3-state Potts model on the rectangular lattice, with J₁, J₂, J₃ and J₅

The infinite rectangular lattice consists of the integer points (x, y), with metric R² = x² + 2y². Each site has one of 3 colours s, and H = Σ J δ(sᵢ, sⱼ), counting each pair once, with couplings labelled by symmetry class.

class | R² | example | pairs per site
1 | 1 | (0,0) to (1,0) | 1
2 | 2 | (0,0) to (0,1) | 1
3 | 3 | (0,0) to (1,1) | 2
5 | 6 | (0,0) to (2,1) | 2

Bound the ground-state energy per site, E₀, for (J₁, J₂, J₃, J₅) = (10, 3, 3, 1), (5, 5, 1, −1) and (20, 9, 1, −2).

With spatial averages P = ⟨δ(sᵢ, sⱼ)⟩, the energy per site is E = J₁P₁ + J₂P₂ + 2J₃P₃ + 2J₅P₅. An inequality that holds in every state of a small cluster can be averaged over all the cluster's symmetry images. That makes it a linear constraint on these moments in any configuration, periodic or not. Below, a, b, c, … are the values on a cluster's sites, in order, and brackets give the classes of their pairs. Each step adds a constraint that the last optimum violates, and minimizes E again. The steps were picked from a wider search, with the final certificate known.

For (10, 3, 3, 1), E = 10P₁ + 3P₂ + 6P₃ + 2P₅. Term by term, E ≥ 0 at the moments (P₁, P₂, P₃, P₅) = (0, 0, 0, 0).
On the parallelogram a (−1,0), b (0,0), c (0,1), d (1,1) [ab, cd in class 1; bc in 2; ac, bd in 3; ad in 5], unit weights give ⟨Σ N²⟩ = 4 + 4P₁ + 2P₂ + 4P₃ + 2P₅ ≥ 4+1+1, or L₁ = −1 + 2P₁ + P₂ + 2P₃ + P₅ ≥ 0. Here N is the total weight of the sites of one colour, and 3 integers with a given sum have the least Σ N² when as equal as possible. It was −1 at the last optimum; now linear programming gives E ≥ 2 at (0, 0, 0, 1).
On the rectangle a (0,0), b (1,0), c (0,1), d (1,1) [ab, cd in 1; ac, bd in 2; ad, bc in 3], unit weights give ⟨Σ N²⟩ = 4 + 4P₁ + 4P₂ + 4P₃ ≥ 4+1+1, or L₂ = −1 + 2P₁ + 2P₂ + 2P₃ ≥ 0. It was −1; now E ≥ 5/2 at (0, 1/2, 0, 1/2).
The certificate is E − 5/2 = 2L₁ + (1/2)L₂ + 5P₁ + P₃, in which no term is negative. From above, a search of periodic cells suggests colour 1 at (0,−1), (0,0), (0,1), (0,3), (1,5); colour 2 at (0,−2), (1,0), (0,2), (0,4), (0,5); otherwise colour 3, with periods (2,0), (0,8) (16-site cell). Per cell 0 of 16, 8 of 16, 0 of 32 and 16 of 32 pairs are alike, which matches the optimum, so E₀ = 5/2.
Relative to the ordering energy (a uniformly random configuration’s energy minus this one’s), 7 − 5/2 = 9/2, the gap went 56%, 11%, 0, and dropping one constraint reopens it to 22% (L₁) or 11% (L₂). The simpler choice of colour 1 at (0,0); colour 2 at (1,1); otherwise colour 3, with periods (2,0), (0,2) (4-site cell) has moments (0, 0, 1/2, 0), so the certificate's nonzero term is P₃ = 1/2, and it lies 1/2 above the lower bound.

For (5, 5, 1, −1), E = 5P₁ + 5P₂ + 2P₃ − 2P₅. With L₁ and L₂, E ≥ −1 at (0, 0, 1/2, 1).
On (0,0), (1,0), (2,1) [ab in 1; bc in 3; ac in 5], weights 1, 1, −1 give ⟨Σ N²⟩ = 3 + 2P₁ − 2P₃ − 2P₅ ≥ 1, or L₃ = 1 + P₁ − P₃ − P₅ ≥ 0. It was −1/2; now E ≥ −1/4 at (1/4, 0, 1/4, 1).
The certificate is E + 1/4 = (7/4)L₂ + (3/2)L₃ + (3/2)P₂ + (1/2)(1 − P₅). Take colour 1 where x + 2y ≡ 0 mod 4; colour 2 for 1; otherwise colour 3 (4-site cell). Per cell 1 of 4, 0 of 4, 2 of 8 and 8 of 8 pairs are alike, which matches the optimum, so E₀ = −1/4.
Relative to the ordering energy, 10/3 + 1/4 = 43/12, the gap went 21%, 0, and dropping one constraint reopens it to 49% (L₂) or 21% (L₃). For general couplings the multipliers are (J₁ + 2J₃)/4 on L₂, (J₁ − 2J₃)/2 on L₃, (2J₂ − J₁ − 2J₃)/2 on P₂ and (2J₃ − J₁ − 4J₅)/2 on (1 − P₅). Varying J₅ alone, the proof holds for J₅ ≤ −3/4. Above −3/4 the structure is beaten by colour 1 where x − y ≡ 0 mod 3; colour 2 for 1; otherwise colour 3 (3-site cell), with moments (0, 0, 1/2, 1/2).

For (20, 9, 1, −2), E = 20P₁ + 9P₂ + 2P₃ − 4P₅. With L₁ to L₃, E ≥ −1 at (0, 0, 1/2, 1/2).
The certificate is E + 1 = 3L₂ + 4L₃ + 10P₁ + 3P₂. Take colour 1 where x − y ≡ 0 mod 3; colour 2 for 1; otherwise colour 3 (3-site cell). Per cell 0 of 3, 0 of 3, 3 of 6 and 3 of 6 pairs are alike, which matches the optimum, so E₀ = −1.
Relative to the ordering energy, 9 + 1 = 10, dropping one constraint reopens the gap to 30% (L₂) or 20% (L₃). As P₅ = 1/2 − (1/2)L₂ − L₃ + 2P₁ + P₂, any configuration within ε of E₀ has 1/2 − (1/4)ε ≤ P₅ ≤ 1/2 + (1/3)ε.

The searches whose results were kept took 0.2 s.